Density-matrix bounds for ClPN as the P–N bond stretches, (7e, 6o)

The model geometry is Cs, with these bond lengths in Å: P–N 1.56; P–Cl 2.08. Angle: Cl–P–N 107°. From there P–N is set to r = 1.3, 1.56, 1.9, 2.3, 2.7, 3.1 and 3.9 Å, the pieces moving rigidly. At each point H is the Coulomb Hamiltonian of 7 electrons in the 6 natural orbitals of a ²A′ CASSCF/cc-pVDZ solution, with 16 inner orbitals (13 a′, 3 a″) kept full. This finite model is defined by its integrals in double precision, and its lower bounds say nothing about the continuum.

Orbitals at 1.56 Å (Cs labels; main atomic weights):
1 (a′): on P; P 3s 54%, P 3p 25%
2 (a′): σ(P–N); N 2p 57%, P 3p 35%
3 (a″): π(P–N); N 2p 56%, P 3p 41%
4 (a′): N 2p
5 (a″): π*(P–N); P 3p 53%, N 2p 43%
6 (a′): σ*(P–N); P 3p 42%, N 2p 24%

E(r) is H's lowest doublet eigenvalue, in millihartree (mEh) from −854.635 hartree. The correlation energy will mean its depth below Φ, the high-spin determinant of these orbitals with most weight in that state. How do the lower bounds hold up along this path, and what do they prove about its shape?

Energy bounds are rounded outwards (lower ones down, upper ones up). The gaps and percentages that follow come from the printed numbers, and are rounded up where marked ≤.

⟨H⟩ is linear in the one- and two-electron density matrices (the moments), so its minimum under conditions that every state obeys is a lower bound, here certified in interval arithmetic. The minimizing moments are called the optimum. With annihilators a, occupations n = a†a and their total N, ⟨B†B⟩ ≥ 0 for any linear combination B of monomials aa (D), a†a† (Q) or a†a (G). For aaa (T1) or a†aa (T2), the three-electron terms cancel in ⟨B†B + BB†⟩ ≥ 0. With S_z = S = 1/2, the sum rules are ⟨X(N↑ − 4)⟩ = ⟨X(N↓ − 3)⟩ = ⟨XS₊⟩ = 0 for X = 1 or a†a.

Full CI gives the trial state Ψ (²A′), which is numerically exact, so the gaps below are the lower bounds' own slack.
r | natural occupations | weight of Φ | correlation energy | E ≤
1.3 Å | 1.99 1.98 1.95 1.01 0.06 0.02 | 0.96 | 64.3 | 39.876
1.56 Å | 1.99 1.97 1.90 1.01 0.10 0.03 | 0.93 | 77.3 | −77.284
1.9 Å | 1.99 1.93 1.74 1.00 0.26 0.07 | 0.81 | 121 | −52.498
2.3 Å | 2.00 1.77 1.40 1.00 0.60 0.23 | 0.54 | 198 | −7.325
2.7 Å | 2.00 1.47 1.16 1.00 0.84 0.53 | 0.31 | 289 | 8.278
3.1 Å | 2.00 1.26 1.06 1.00 0.94 0.74 | 0.20 | 364 | 11.006
3.9 Å | 2.00 1.08 1.01 1.00 0.99 0.92 | 0.14 | 456 | 11.915
At 2.3 Å, 2.7 Å, 3.1 Å and 3.9 Å, Φ is a poor reference. It may lie well above the Hartree–Fock determinant, which would make the relative gaps there look smaller.

Lower bounds, with each gap as a share of the correlation energy:
r | DQ | DQG | DQG+T1 | DQG+T1+T2
1.3 Å | −185 (350%) | 36.41 (5.4%) | 38.279 (2.5%) | 39.747 (0.20%)
1.56 Å | −366 (374%) | −81.91 (6.0%) | −79.49 (2.9%) | −77.535 (0.32%)
1.9 Å | −349 (245%) | −60.21 (6.4%) | −56.24 (3.1%) | −53.130 (0.52%)
2.3 Å | −448 (223%) | −15.57 (4.2%) | −10.60 (1.7%) | −7.886 (0.28%)
2.7 Å | −546 (192%) | 3.77 (1.6%) | 7.260 (0.35%) | 8.105 (0.060%)
3.1 Å | −601 (168%) | 9.184 (0.50%) | 10.800 (0.057%) | 10.983 (0.0063%)
3.9 Å | −682 (152%) | 11.731 (0.040%) | 11.902 (0.0029%) | 11.914 (≤ 0.00022%)
mean seconds | 0.1 | 0.3 | 0.5 | 3.0

Next is the DQG optimum, uncertified. An eigenvalue is the least value of a condition's mean square over B with coefficients of norm 1 (– if above −10⁻⁵).
r | DQG gap | largest difference from Ψ's occupations | T1 eigenvalue | T2 eigenvalue | gap closed by T1
1.3 Å | 3.466 | 0.0064 | −0.0035 | −0.0047 | 54%
1.56 Å | 4.626 | 0.012 | −0.0045 | −0.0064 | 52%
1.9 Å | 7.712 | 0.017 | −0.0097 | −0.016 | 51%
2.3 Å | 8.245 | 0.060 | −0.022 | −0.033 | 60%
2.7 Å | 4.508 | 0.036 | −0.038 | −0.062 | 77%
3.1 Å | 1.822 | 0.043 | −0.043 | −0.070 | 89%
3.9 Å | 0.184 | 0.015 | −0.048 | −0.085 | 93%

At 1.56 Å, Ψ has the leading weights |222100⟩ 0.927, |220120⟩ 0.036, |211111⟩ 0.013 (digits are occupations of that point's natural orbitals, in order). The DQG optimum violates T2, for example on orbitals 2 [σ(P–N)], 5 [π*(P–N)] and 6 [σ*(P–N)]. Take B₁ = a†₅↑a₆↓a₂↑ and B₂ = a†₅↓a₆↓a₂↓ (braces are anticommutators).
rounded mean of | Ψ | DQG
{B₁†, B₁} = n₂↑(1−n₅↑)n₆↓ + (1−n₂↑)n₅↑(1−n₆↓) = n₅↑ − n₂↑n₅↑ + n₂↑n₆↓ − n₅↑n₆↓ | 0.0054 | 0.0038
{B₂†, B₂} = n₂↓(1−n₅↓)n₆↓ + (1−n₂↓)n₅↓(1−n₆↓) | 0.0024 | 0.0007
{B₁†, B₂} = −[n₆↓ + (1−n₆↓)]a†₂↑a†₅↓a₅↑a₂↓ = −a†₂↑a†₅↓a₅↑a₂↓ | −0.0019 | −0.0035
In the last column the cross term's size exceeds the Cauchy–Schwarz limit √(0.0038×0.0007) = 0.0016. For B = B₁ + B₂, ⟨B†B + BB†⟩ = 0.0038 + 0.0007 − 2×0.0035 = −0.0025, against 0.0040 in Ψ. Alone, this 2×2 block gives E ≥ −81.87, closing 0.9% of the gap.

That optimum also violates T1, for example on orbitals 1 [on P], 3 [π(P–N)] and 5 [π*(P–N)]. Take B₁ = a₃↓a₁↓a₁↑ and B₂ = a₅↓a₅↑a₃↓.
rounded mean of | Ψ | DQG
{B₁†, B₁} = n₁↑n₁↓n₃↓ + (1−n₁↑)(1−n₁↓)(1−n₃↓) = 1 − n₁↑ − n₁↓ − n₃↓ + n₁↑n₁↓ + n₁↑n₃↓ + n₁↓n₃↓ | 0.9415 | 0.9365
{B₂†, B₂} = n₃↓n₅↑n₅↓ + (1−n₃↓)(1−n₅↑)(1−n₅↓) | 0.0022 | 0.0007
{B₁†, B₂} = [n₃↓ + (1−n₃↓)]a†₁↑a†₁↓a₅↓a₅↑ = a†₁↑a†₁↓a₅↓a₅↑ | −0.0373 | −0.0435
In the last column the cross term's size exceeds the Cauchy–Schwarz limit √(0.9365×0.0007) = 0.0256. For B = B₁ + 15B₂, ⟨B†B + BB†⟩ = 0.9365 + 225×0.0007 − 30×0.0435 = −0.2110, against 0.3175 in Ψ. Alone, this 2×2 block gives E ≥ −81.89, closing 0.4% of the gap.

At 2.3 Å, where the DQG gap is largest in mEh, Ψ has the leading weights |222100⟩ 0.540, |220120⟩ 0.163, |221110⟩ 0.140. The DQG optimum violates T1, for example on orbitals 2 [σ(P–N)], 3 [π(P–N)], 5 [π*(P–N)] and 6 [σ*(P–N)]. Take B₁ = a₅↓a₅↑a₂↓, B₂ = a₆↓a₅↑a₃↓ and B₃ = a₆↓a₅↓a₃↑.
rounded mean of | Ψ | DQG
{B₁†, B₁} = n₂↓n₅↑n₅↓ + (1−n₂↓)(1−n₅↑)(1−n₅↓) = 1 − n₂↓ − n₅↑ − n₅↓ + n₂↓n₅↑ + n₂↓n₅↓ + n₅↑n₅↓ | 0.221 | 0.214
{B₂†, B₂} = n₃↓n₅↑n₆↓ + (1−n₃↓)(1−n₅↑)(1−n₆↓) | 0.047 | 0.057
{B₃†, B₃} = n₃↑n₅↓n₆↓ + (1−n₃↑)(1−n₅↓)(1−n₆↓) | 0.026 | 0.025
{B₁†, B₂} = [n₅↑ + (1−n₅↑)]a†₂↓a†₅↓a₆↓a₃↓ = a†₂↓a†₅↓a₆↓a₃↓ | −0.073 | −0.095
{B₁†, B₃} = −[n₅↓ + (1−n₅↓)]a†₂↓a†₅↑a₆↓a₃↑ = −a†₂↓a†₅↑a₆↓a₃↑ | −0.016 | 0.013
{B₂†, B₃} = [n₆↓ + (1−n₆↓)]a†₃↓a†₅↑a₅↓a₃↑ = a†₃↓a†₅↑a₅↓a₃↑ | 0.027 | 0.026
For B = B₁ + 2B₂ − 2B₃, the last column gives ⟨B†B + BB†⟩ = 0.214 + 4×0.057 + 4×0.025 − 4×0.095 − 4×0.013 − 8×0.026 = −0.098, against 0.069 in Ψ. Alone, this 3×3 block gives E ≥ −15.43, closing 1.7% of the gap.

That optimum also violates T2, for example on orbitals 2 [σ(P–N)], 4 [N 2p] and 6 [σ*(P–N)]. Take B₁ = a†₄↑a₂↓a₂↑ and B₂ = a†₄↓a₆↓a₂↓.
rounded mean of | Ψ | DQG
{B₁†, B₁} = n₂↑n₂↓(1−n₄↑) + (1−n₂↑)(1−n₂↓)n₄↑ = n₄↑ + n₂↑n₂↓ − n₂↑n₄↑ − n₂↓n₄↑ | 0.159 | 0.151
{B₂†, B₂} = n₂↓(1−n₄↓)n₆↓ + (1−n₂↓)n₄↓(1−n₆↓) | 0.037 | 0.017
{B₁†, B₂} = −[n₂↓ + (1−n₂↓)]a†₂↑a†₄↓a₆↓a₄↑ = −a†₂↑a†₄↓a₆↓a₄↑ | 0.072 | 0.061
In the last column the cross term's size exceeds the Cauchy–Schwarz limit √(0.151×0.017) = 0.051. For B = B₁ − 2B₂, ⟨B†B + BB†⟩ = 0.151 + 4×0.017 − 4×0.061 = −0.025, against 0.019 in Ψ. Alone, this 2×2 block gives E ≥ −15.51, closing 0.7% of the gap.

At 3.9 Å, Ψ has the leading weights |211111⟩ 0.164, |222100⟩ 0.144, |220120⟩ 0.138. The DQG optimum violates T1, for example on orbitals 2 [σ(P–N)], 3 [π(P–N)], 5 [π*(P–N)] and 6 [σ*(P–N)]. Take B₁ = a₆↓a₆↑a₃↓, B₂ = a₆↓a₅↑a₂↓ and B₃ = a₆↓a₅↓a₂↑.
rounded mean of | Ψ | DQG
{B₁†, B₁} = n₃↓n₆↑n₆↓ + (1−n₃↓)(1−n₆↑)(1−n₆↓) = 1 − n₃↓ − n₆↑ − n₆↓ + n₃↓n₆↑ + n₃↓n₆↓ + n₆↑n₆↓ | 0.342 | 0.446
{B₂†, B₂} = n₂↓n₅↑n₆↓ + (1−n₂↓)(1−n₅↑)(1−n₆↓) | 0.165 | 0.080
{B₃†, B₃} = n₂↑n₅↓n₆↓ + (1−n₂↑)(1−n₅↓)(1−n₆↓) | 0.055 | 0.027
{B₁†, B₂} = [n₆↓ + (1−n₆↓)]a†₃↓a†₆↑a₅↑a₂↓ = a†₃↓a†₆↑a₅↑a₂↓ | 0.225 | 0.173
{B₁†, B₃} = [n₆↓ + (1−n₆↓)]a†₃↓a†₆↑a₅↓a₂↑ = a†₃↓a†₆↑a₅↓a₂↑ | −0.110 | −0.119
{B₂†, B₃} = [n₆↓ + (1−n₆↓)]a†₂↓a†₅↑a₅↓a₂↑ = a†₂↓a†₅↑a₅↓a₂↑ | −0.055 | −0.016
For B = B₁ − B₂ + 2B₃, the last column gives ⟨B†B + BB†⟩ = 0.446 + 0.080 + 4×0.027 − 2×0.173 − 4×0.119 + 4×0.016 = −0.124, against 0.057 in Ψ. Alone, this 3×3 block gives E ≥ 11.768, closing 20% of the gap.

One point's lower bound and another's upper bound enclose E(3.9 Å) − E(1.56 Å), which the trial energies put at 89.199.
conditions | at least | at most | width over that
DQG | 11.731 − (−77.284) = 89.015 | 11.915 − (−81.91) = 93.825 | 5.4%
DQG+T1 | 11.902 − (−77.284) = 89.186 | 11.915 − (−79.49) = 91.405 | 2.5%
DQG+T1+T2 | 11.914 − (−77.284) = 89.198 | 11.915 − (−77.535) = 89.45 | 0.28%
DQG proves that 1.56 Å is the lowest of these points in this orbital space, whereas DQ cannot rule out 1.3 Å, 1.9 Å, 2.3 Å, 2.7 Å, 3.1 Å or 3.9 Å.